A particle in a convex hexagon

The vertices are A(0, 0), B(5, 0), C(7, 3), D(6, 4), E(2, 3) and F(1, 2). Bound the lowest eigenvalue λ of the continuum −∇² with hard walls.

Bounds are rounded outwards (lower ones down, upper ones up), and mean energies are rounded up. Gaps and errors come from the printed bounds.

Each side has a linear function d that vanishes on it, and a point's distance from it is d/|∇d|.

side | function | length | value at (4, 2) | length/distance
AB | d₁ = y | 5 | 2 | 5/2
BC | d₂ = 2y + 15 − 3x | √13 | 7 | 13/7
CD | d₃ = 10 − x − y | √2 | 4 | 1/2
DE | d₄ = x + 10 − 4y | √17 | 6 | 17/6
EF | d₅ = x + 1 − y | √2 | 3 | 2/3
FA | d₆ = 2x − y | √5 | 6 | 5/6

The area is S = 18, the perimeter P = 17.7932, and the last column adds up to Q = 9.1905. As 10d₁ + d₂ + 3d₄ = 45, the inradius is R ≤ 45/(10 + √13 + 3√17) ≤ 1.733. With j = 2.4048255… the first zero of J₀, the classical inequalities for convex regions give:

name | inequality | bound
Hersch | λ ≥ (π/2R)² | 0.8215
Makai | λ ≥ (πP/4S)² | 0.6027
Faber–Krahn | λ ≥ πj²/S | 1.009
Pólya–Szegő | λ ≤ j²Q/2S | 1.477
Pólya | λ ≤ (πP/2S)² | 2.412

Next, |∇ψ|² = (∂yψ)² + (∂xψ)². The longest chords in these directions are (15/4)×(0, 1) (between B and (5, 15/4)) and (16/3)×(1, 0) (between F and (19/3, 2)). On a chord t×v, the squared derivative along v costs at least π²/t², so λ ≥ π²(16/225 + 9/256) ≥ 1.048.

Barta's bound is the infimum of −∇²φ/φ for a positive φ. With φ = d₁^0.8 d₂^0.4 d₃^0.2 d₄^0.9 d₆^0.4 that ratio is

0.16/d₁² + 3.12/d₂² + 0.32/d₃² + 1.53/d₄² + 1.2/d₆² − 1.28/(d₁d₂) + 0.32/(d₁d₃) + 5.76/(d₁d₄) + 0.64/(d₁d₆) − 0.16/(d₂d₃) + 7.92/(d₂d₄) + 2.56/(d₂d₆) − 1.08/(d₃d₄) + 0.16/(d₃d₆) − 4.32/(d₄d₆).

Exact Bernstein coefficients on 23 triangles show it to be at least 0.761. At (3.8, 1.9), where d = (1.9, 7.4, 4.3, 6.2, 2.9, 5.7), it is 0.7636. This bound is below Faber–Krahn's.

Crouzeix–Raviart elements prove λ₂ ≥ 2.32, so Temple's bound is mean − variance/(2.32 − mean). The trial states are d₁d₂d₃d₄d₅d₆ times a polynomial. The mean energy and variance below belong to the polynomial that is best for Temple, and Rayleigh's upper bound has its own.

degree | terms | mean | variance | Temple | Rayleigh | gap/Rayleigh | time
0 | 1 | 1.576 | 1.66 | no bound | 1.576 | – | 8 ms
1 | 3 | 1.426 | 0.668 | 0.678 | 1.394 | 51% | 8 ms
2 | 6 | 1.382 | 0.434 | 0.919 | 1.321 | 30% | 9 ms
4 | 15 | 1.4553 | 0.296 | 1.112 | 1.295 | 14% | 20 ms
6 | 28 | 1.481 | 0.253 | 1.179 | 1.287 | 8.4% | 30 ms
8 | 45 | 1.484 | 0.230 | 1.208 | 1.2834 | 5.9% | 40 ms

Lehmann–Goerisch with 796 quintic finite-element functions gives 1.281244 ≤ λ ≤ 1.281246. Measured from the latter, Temple's error at degree 8 is about 34 times Rayleigh's. At F, with 161.6°, ψ grows as r^1.11, but these polynomials as r².